Two-dimensional Be₂⁷⁺ at a bond length of 3, odd in x: bounding the mean square of z from both sides by a moment bootstrap

An electron moves in the xz plane around two fixed nuclei on the z axis: A, of charge 4, at z = −1.5, and B, of charge 4, at z = 1.5. Its distances are a from A and b from B. E is the lowest level that is odd in x. In atomic units, without the constant Coulomb energy between A and B,
  H = −∇²/2 + V, with V = −4/a − 4/b.
Take it as known from a trial state that E ≤ −4.91599. The trial state's other means are not bounds, however. The task is to bound the mean square of z in the exact state, without a basis set.

Use the elliptic coordinates λ = (a + b)/3 and μ = (a − b)/3, and let p = λ² − μ², so that λ ≥ 1, −1 ≤ μ ≤ 1 and V = −16λ/(3p). The lowest state is unique and has no nodes beyond those that its symmetry forces, so it is χ times a function of λ and μ that is even in μ, where χ = x. As ∇²χ = 0, ∇²(χf) = χΔf, where Δf = ∇²f + 2∇χ·∇f/χ. Then
  |∇λ|² = 4(λ² − 1)/(9p), |∇μ|² = 4(1 − μ²)/(9p), ∇λ·∇μ = 0, Δλ = 4λ/(3p), Δμ = −4μ/(3p).
The quantity to bound is the mean of O = 9λ²μ²/4. In the trial state, which comes from a large variational calculation, this mean is about 2.18 (computed).

Let ψ be the lowest state, ⟨X⟩ the mean of X with weight |ψ|², and g = ∇ ln(ψ/χ). For any function f, ⟨f(H − E)⟩ = 0, which after integrating by parts reads
  ⟨f|g|²/2 + f(V − E) − Δf/4⟩ = 0.
For any vector field Y, integrating by parts gives
  ⟨Y·g + div Y/2⟩ = 0,
where div includes the weight |χ|², so that div(h∇v) = ∇h·∇v + hΔv. Here Y and ∇f must stay bounded near the charges, have no jumps, and grow at most like a power, so that no boundary term is left. The bootstrap keeps a few of these identities, forgets that they come from a wave function, and allows any probability distribution of the configuration and of g that satisfies them. The bound is the most extreme mean of any allowed distribution. An identity that this distribution already satisfies can't improve it alone. One that it violates may not either, if other distributions tie with it. To prove a bound, add the identities with multipliers, so that f and Y become sums. Completing the square in g gives
  ⟨f(V − E) − Δf/4 + div Y/2 − |Y|²/(2f)⟩ ≤ 0, provided that f ≥ 0.
As f ≥ 0, this stays true with E raised to −4.91599. Call the function in these brackets U. Then if O + U ≥ C everywhere, ⟨O⟩ ≥ C, and if O − U ≤ C everywhere, ⟨O⟩ ≤ C. “Proved” means that this was verified rigorously for all configurations by Bernstein subdivision. Proved bounds are rounded outwards. Limits are for ε → 0⁺, and a vanishing probability can still add to a mean that is large there. The distributions are rounded, so they meet even the kept identities only to within about 3% of their terms.

Each round scans a list of 26 simple identities for single additions, taking each f with its matching Y. It also looks for groups, by adding all the identities up to some degree and, if they gain, dropping the least useful in turn. It sets aside additions that gain too little, are numerically doubtful, or would bring more than 6 new identities or 14 in all. Of the rest it keeps the one with the largest estimate of ln(old gap/new gap)/(n + 1), even if another has a better bound. Here n is the number of identities added, and the gap is to the trial state's mean of O. Any other additions shown are picked afterwards, and only if their bounds are worse and don't nearly tie. The tests on the distributions also come afterwards, and play no part in the choice.

First the lower bound. Start with (1) and (2):
  (1) f = 1: ⟨|g|²⟩/2 − 16⟨λ/p⟩/3 − E = 0.
  (2) Y = ∇λ: ⟨∇λ·g⟩ + 2⟨λ/p⟩/3 = 0.
These alone give nothing beyond the range of O itself (computed).

Round 1. Some of the candidate identities:
  (3) Y = μ²∇λ: ⟨μ²∇λ·g⟩ + 2⟨λμ²/p⟩/3 = 0.
  (4) Y = μ∇μ: ⟨μ∇μ·g⟩ + 2⟨1/p⟩/9 − 8⟨μ²/p⟩/9 = 0.
  (5) f = λ: ⟨λ|g|²⟩/2 − ⟨λ/p⟩/3 − 16⟨λ²/p⟩/3 − E⟨λ⟩ = 0.
  (6) Y = λ∇λ: ⟨λ∇λ·g⟩ + 8⟨λ²/p⟩/9 − 2⟨1/p⟩/9 = 0.
Adding identities to those kept so far would give (computed):
  (3): ⟨O⟩ ≥ 0.38
  (4) and (5): ⟨O⟩ ≥ 1.20
  (5) and (6): ⟨O⟩ ≥ 0.21
Keep (4) and (5). Leaving one of them out would give, for example (computed):
  (4) alone: ⟨O⟩ ≥ 0.68
  (5) alone: ⟨O⟩ ≥ 0.14
With f = 1.2 + 0.4λ and Y = 7.5∇λ − 6μ∇μ, ⟨O⟩ ≥ 1.15 is proved.
The allowed distribution with the smallest ⟨O⟩ is about this one (computed), which no wave function has:
  probability 0.62 at λ = 1.124, μ = 0.83 (0.44 from B), with g = −4.55∇λ + 3.02∇μ
  probability 0.38 at λ = 1.5, μ = 0 (in the midplane), with g = −4.17∇λ

Round 2. Some of the candidate identities, tested on this distribution with E = −4.91599:
  (7) Y = λμ²∇λ: ⟨λμ²∇λ·g⟩ + 8⟨λ²μ²/p⟩/9 − 2⟨μ²/p⟩/9 = 0.
    Here the left side is −0.445 + 0.835 − 0.165 ≈ 0.225.
  (6) as above.
    Here the left side is −1.23 + 1.55 − 0.28 ≈ 0.04.
  (8) Y = λμ∇μ: ⟨λμ∇μ·g⟩ + 2⟨λ/p⟩/9 − 8⟨λμ²/p⟩/9 = 0.
    Here the left side is 0.420 + 0.326 − 0.743 ≈ 0.003.
Adding identities to those kept so far would give (computed):
  (7): ⟨O⟩ ≥ 1.61
  (6): ⟨O⟩ ≥ 1.35
  (8): ⟨O⟩ ≥ 1.30
Keep (7). With f = 1.73 and Y = (6.5 + 2.2λμ²)∇λ − 6μ∇μ, ⟨O⟩ ≥ 1.59 is proved.
The allowed distribution with the smallest ⟨O⟩ is about this one (computed), which no wave function has:
  probability 0.67 at λ = 1.103, μ = 0.75 (0.53 from B), with g = −4.55∇λ + 2.6∇μ
  probability 0.19 at λ = 1.66, μ = 0 (in the midplane), with g = −3.76∇λ
  probability 0.14 at λ = 1.36, μ = 1 (on the axis, 0.54 from B), with g = −5.49∇λ + 3.47∇μ

Round 3. Some of the candidate identities, tested on this distribution with E = −4.91599:
  (9) f = λ²: ⟨λ²|g|²⟩/2 + 2⟨1/p⟩/9 − 8⟨λ²/p⟩/9 − 16⟨λ³/p⟩/3 − E⟨λ²⟩ = 0.
    Here the left side is 4.8 + 0.3 − 1.5 − 11.2 + 7.9 ≈ 0.3.
  (10) Y = λ²∇λ: ⟨λ²∇λ·g⟩ + 10⟨λ³/p⟩/9 − 4⟨λ/p⟩/9 = 0.
    Here the left side is −1.74 + 2.34 − 0.65 ≈ −0.05.
  (11) Y = μ⁶∇λ: ⟨μ⁶∇λ·g⟩ + 2⟨λμ⁶/p⟩/3 = 0.
    Here the left side is −0.421 + 0.283 ≈ −0.138.
  (3) as above.
    Here the left side is −0.594 + 0.573 ≈ −0.021.
  (12) f = μ²: ⟨μ²|g|²⟩/2 − 2⟨1/p⟩/9 + 8⟨μ²/p⟩/9 − 16⟨λμ²/p⟩/3 − E⟨μ²⟩ = 0.
    Here the left side is 1.89 − 0.28 + 0.66 − 4.58 + 2.54 ≈ 0.23.
  (6) as above.
    Here the left side is −1.30 + 1.55 − 0.28 ≈ −0.03.
Adding identities to those kept so far would give (computed):
  (9) and (10): ⟨O⟩ ≥ 1.62
  (11): ⟨O⟩ ≥ 1.72
  (3): no gain (meaning under about 1% of what is left to gain)
  (3) and (12): ⟨O⟩ ≥ 1.69
  (6): no gain
Keep (11). With f = 1.586 + 0.01λ and Y = (5.58 + 3.2λμ² − 1.2μ⁶)∇λ − 5.2μ∇μ, ⟨O⟩ ≥ 1.7 is proved.
The allowed distribution with the smallest ⟨O⟩ is about this one (computed), which no wave function has:
  probability 0.72 at λ = 1.138, μ = 0.74 (0.60 from B), with g = −4.62∇λ + 2.41∇μ
  probability 0.15 at λ = 1.45, μ = 0.9 (0.83 from B), with g = −5.44∇λ + 2.92∇μ
  probability 0.13 at λ = 1.35, μ = 0 (in the midplane), with g = −3.49∇λ
  probability 0.22ε at λ = 1 + ε, μ = 1 (at B), with g = −4.75∇λ + 3.26∇μ

Round 4. Some of the candidate identities, tested on this distribution with E = −4.91599:
  (3) as above.
    Here the left side is −0.570 + 0.564 ≈ −0.006.
  (13) Y = μ³∇μ: ⟨μ³∇μ·g⟩ + 2⟨μ²/p⟩/3 − 4⟨μ⁴/p⟩/3 = 0.
    Here the left side is 0.210 + 0.488 − 0.633 ≈ 0.065.
  (14) f = λ³: ⟨λ³|g|²⟩/2 + 2⟨λ/p⟩/3 − 5⟨λ³/p⟩/3 − 16⟨λ⁴/p⟩/3 − E⟨λ³⟩ = 0.
    Here the left side is 5.9 + 1.0 − 3.4 − 13.2 + 9.0 ≈ −0.7.
  (15) f = μ⁴: ⟨μ⁴|g|²⟩/2 − 4⟨μ²/p⟩/3 + 8⟨μ⁴/p⟩/3 − 16⟨λμ⁴/p⟩/3 − E⟨μ⁴⟩ = 0.
    Here the left side is 1.15 − 0.98 + 1.27 − 2.93 + 1.55 ≈ 0.06.
  (16) Y = μ⁴∇λ: ⟨μ⁴∇λ·g⟩ + 2⟨λμ⁴/p⟩/3 = 0.
    Here the left side is −0.378 + 0.366 ≈ −0.012.
  (17) Y = μ⁵∇μ: ⟨μ⁵∇μ·g⟩ + 10⟨μ⁴/p⟩/9 − 16⟨μ⁶/p⟩/9 = 0.
    Here the left side is 0.120 + 0.528 − 0.586 ≈ 0.062.
  (18) f = μ⁶: ⟨μ⁶|g|²⟩/2 − 10⟨μ⁴/p⟩/3 + 16⟨μ⁶/p⟩/3 − 16⟨λμ⁶/p⟩/3 − E⟨μ⁶⟩ = 0.
    Here the left side is 0.78 − 1.58 + 1.76 − 2.02 + 0.97 ≈ −0.09.
  (6) as above.
    Here the left side is −1.24 + 1.54 − 0.28 ≈ 0.02.
Adding identities to those kept so far would give (computed):
  (3): no gain
  (13), (14), (15), (16), (17) and (18): ⟨O⟩ ≥ 2.03
  (6): no gain
Keep (13), (14), (15), (16), (17) and (18). Leaving one of them out would give, for example (computed):
  (13), (14), (15), (16) and (17) alone: ⟨O⟩ ≥ 1.93
  (13), (14), (15), (16) and (18) alone: ⟨O⟩ ≥ 1.93
With f = 7.02 − 0.48λ + 0.02λ³ − 7.7μ⁴ + 6μ⁶ and Y = (25.62 + 2.4λμ² − 30μ⁴ + 23.2μ⁶)∇λ + (−48.85μ + 51μ³ − 17μ⁵)∇μ, ⟨O⟩ ≥ 2.027 is proved.

Now the upper bound. Start with (1) and (2).
No bound is found with these alone, so the search first adds (14) and (19):
  (19) Y = λ³∇λ: ⟨λ³∇λ·g⟩ + 4⟨λ⁴/p⟩/3 − 2⟨λ²/p⟩/3 = 0.
With f = 0.3λ³ − 0.29 and Y = 0.6λ³∇λ, ⟨O⟩ ≤ 6.3 is proved.
The allowed distribution with the largest ⟨O⟩ is about this one (computed), which no wave function has:
  probability 0.942 at λ = 1.69, μ = 1 (on the axis, 1.0 from B), with g = −2.5∇λ
  probability 0.058 at λ = 1.018, μ = 1 (on the axis, 0.027 from B), with g = −23.9∇λ

Round 1. Some of the candidate identities, tested on this distribution with E = −4.91599:
  (6) as above.
    Here the left side is −2.40 + 2.76 − 0.47 ≈ −0.11.
  (3) as above.
    Here the left side is −1.66 + 1.66 ≈ 0.00.
  (20) Y = λ²μ∇μ: ⟨λ²μ∇μ·g⟩ + 2⟨λ²/p⟩/9 − 8⟨λ²μ²/p⟩/9 = 0.
    Here the left side is 0 + 0.69 − 2.76 ≈ −2.07.
  (9) as above.
    Here the left side is 11.4 + 0.5 − 2.8 − 22.0 + 13.5 ≈ 0.6.
  (10) as above.
    Here the left side is −3.63 + 4.59 − 1.10 ≈ −0.14.
Adding identities to those kept so far would give (computed):
  (6): ⟨O⟩ ≤ 5.8
  (3): no gain
  (20): ⟨O⟩ ≤ 3.1
  (9) and (10): ⟨O⟩ ≤ 5.3
Keep (20). With f = 0.47 + 0.33λ³ and Y = (2.5 + λ³)∇λ − 4λ²μ∇μ, ⟨O⟩ ≤ 3.14 is proved.
The allowed distribution with the largest ⟨O⟩ is about this one (computed), which no wave function has:
  probability 0.8 at λ = 1.238, μ = 0.85 (0.58 from B), with g = −4.01∇λ + 4.75∇μ
  probability 0.11 at λ = 1.93, μ = 1 (on the axis, 1.4 from B), with g = −3.41∇λ + 5.24∇μ
  probability 0.09 at λ = 1, μ = 0.86 (between A and B, 0.21 from B), with g = −4.38∇λ + 4.3∇μ

Round 2. Some of the candidate identities, tested on this distribution with E = −4.91599:
  (6) as above.
    Here the left side is −1.48 + 1.79 − 0.31 ≈ 0.00.
  (21) Y = λ²μ²∇λ: ⟨λ²μ²∇λ·g⟩ + 10⟨λ³μ²/p⟩/9 − 4⟨λμ²/p⟩/9 = 0.
    Here the left side is −1.66 + 2.11 − 0.54 ≈ −0.09.
  (22) f = λ²μ²: ⟨λ²μ²|g|²⟩/2 − 2⟨λ²/p⟩/9 + 2⟨μ²/p⟩/9 − 16⟨λ³μ²/p⟩/3 − E⟨λ²μ²⟩ = 0.
    Here the left side is 4.9 − 0.4 + 0.2 − 10.1 + 6.7 ≈ 1.3.
  (4) as above.
    Here the left side is 0.640 + 0.305 − 0.897 ≈ 0.048.
  (12) as above.
    Here the left side is 2.91 − 0.31 + 0.90 − 6.49 + 3.71 ≈ 0.72.
  (3) as above.
    Here the left side is −0.844 + 0.811 ≈ −0.033.
Adding identities to those kept so far would give (computed):
  (6): no gain
  (21) and (22): ⟨O⟩ ≤ 2.44
  (4): ⟨O⟩ ≤ 3.02
  (3) and (12): ⟨O⟩ ≤ 2.61
Keep (21) and (22). Leaving one of them out would give, for example (computed):
  (21) alone: ⟨O⟩ ≤ 3.03
  (22) alone: ⟨O⟩ ≤ 2.73
With f = −0.035 + 0.215λ³ + 0.82λ²μ² and Y = (0.83 + λ³ + 2.5λ²μ²)∇λ − 4λ²μ∇μ, ⟨O⟩ ≤ 2.45 is proved.
The allowed distribution with the largest ⟨O⟩ is about this one (computed), which no wave function has:
  probability 0.8 at λ = 1.198, μ = 0.73 (0.70 from B), with g = −4.64∇λ + 4.36∇μ
  probability 0.2 at λ = 1.54, μ = 1 (on the axis, 0.81 from B), with g = −3.86∇λ + 3.52∇μ
  probability 0.84ε at λ = 1 + ε, μ = 1 (at B), with g = −4.33∇λ + 4∇μ
  probability 0.05ε³ at λ = 1/ε + 1, μ = 0 (far away, in the midplane), with g = −4.65∇λ

Round 3. Some of the candidate identities, tested on this distribution with E = −4.91599:
  (23) Y = λμ³∇μ: ⟨λμ³∇μ·g⟩ + 2⟨λμ²/p⟩/3 − 4⟨λμ⁴/p⟩/3 = 0.
    Here the left side is 0.37 + 0.81 − 1.26 ≈ −0.08.
  (6) as above.
    Here the left side is −1.48 + 1.81 − 0.32 ≈ 0.01.
  (4) as above.
    Here the left side is 0.586 + 0.323 − 0.923 ≈ −0.014.
  (5) as above.
    Here the left side is 5.3 − 0.6 − 10.9 + 6.2 ≈ 0.0.
  (3) as above.
    Here the left side is −0.767 + 0.807 ≈ 0.040.
Adding identities to those kept so far would give (computed):
  (23): ⟨O⟩ ≤ 2.356
  (6): ⟨O⟩ ≤ 2.435
  (4): ⟨O⟩ ≤ 2.400
  (5) and (6): ⟨O⟩ ≤ 2.389
  (3): ⟨O⟩ ≤ 2.394
Keep (23). With f = −0.032 + 0.11λ³ + 1.24λ²μ² and Y = (0.86 + 0.5λ³ + 4.4λ²μ²)∇λ + (−3.5λ²μ − 1.5λμ³)∇μ, ⟨O⟩ ≤ 2.364 is proved.
The allowed distribution with the largest ⟨O⟩ is about this one (computed), which no wave function has:
  probability 0.44 at λ = 1.312, μ = 0.61 (1.1 from B), with g = −4.76∇λ + 4.08∇μ
  probability 0.36 at λ = 1.067, μ = 0.87 (0.30 from B), with g = −4.49∇λ + 3.86∇μ
  probability 0.2 at λ = 1.51, μ = 1 (on the axis, 0.77 from B), with g = −3.97∇λ + 3.23∇μ
  probability 0.005ε³ at λ = 1/ε + 1, μ = 0 (far away, in the midplane), with g = −4.55∇λ

Round 4. Some of the candidate identities, tested on this distribution with E = −4.91599:
  (12) as above.
    Here the left side is 2.44 − 0.32 + 0.88 − 6.17 + 3.13 ≈ −0.04.
  (3) as above.
    Here the left side is −0.735 + 0.771 ≈ 0.036.
  (9) as above.
    Here the left side is 6.5 + 0.3 − 1.8 − 12.9 + 8.0 ≈ 0.1.
  (10) as above.
    Here the left side is −1.96 + 2.69 − 0.74 ≈ −0.01.
  (5) as above.
    Here the left side is 5.0 − 0.6 − 10.6 + 6.2 ≈ 0.0.
  (6) as above.
    Here the left side is −1.46 + 1.77 − 0.32 ≈ −0.01.
Adding identities to those kept so far would give (computed):
  (3) and (12): ⟨O⟩ ≤ 2.284
  (9) and (10): ⟨O⟩ ≤ 2.349
  (5) and (6): ⟨O⟩ ≤ 2.341
Keep (3) and (12). Leaving one of them out would give, for example (computed):
  (12) alone: no gain
  (3) alone: ⟨O⟩ ≤ 2.337
With f = 0.066 + 0.8μ² + 0.025λ³ + 1.24λ²μ² and Y = (−0.07 + 5μ² + 0.1λ³ + 4.5λ²μ²)∇λ + (−3.76λ²μ − 3λμ³)∇μ, ⟨O⟩ ≤ 2.289 is proved.

Together, 2.027 ≤ ⟨O⟩ ≤ 2.289.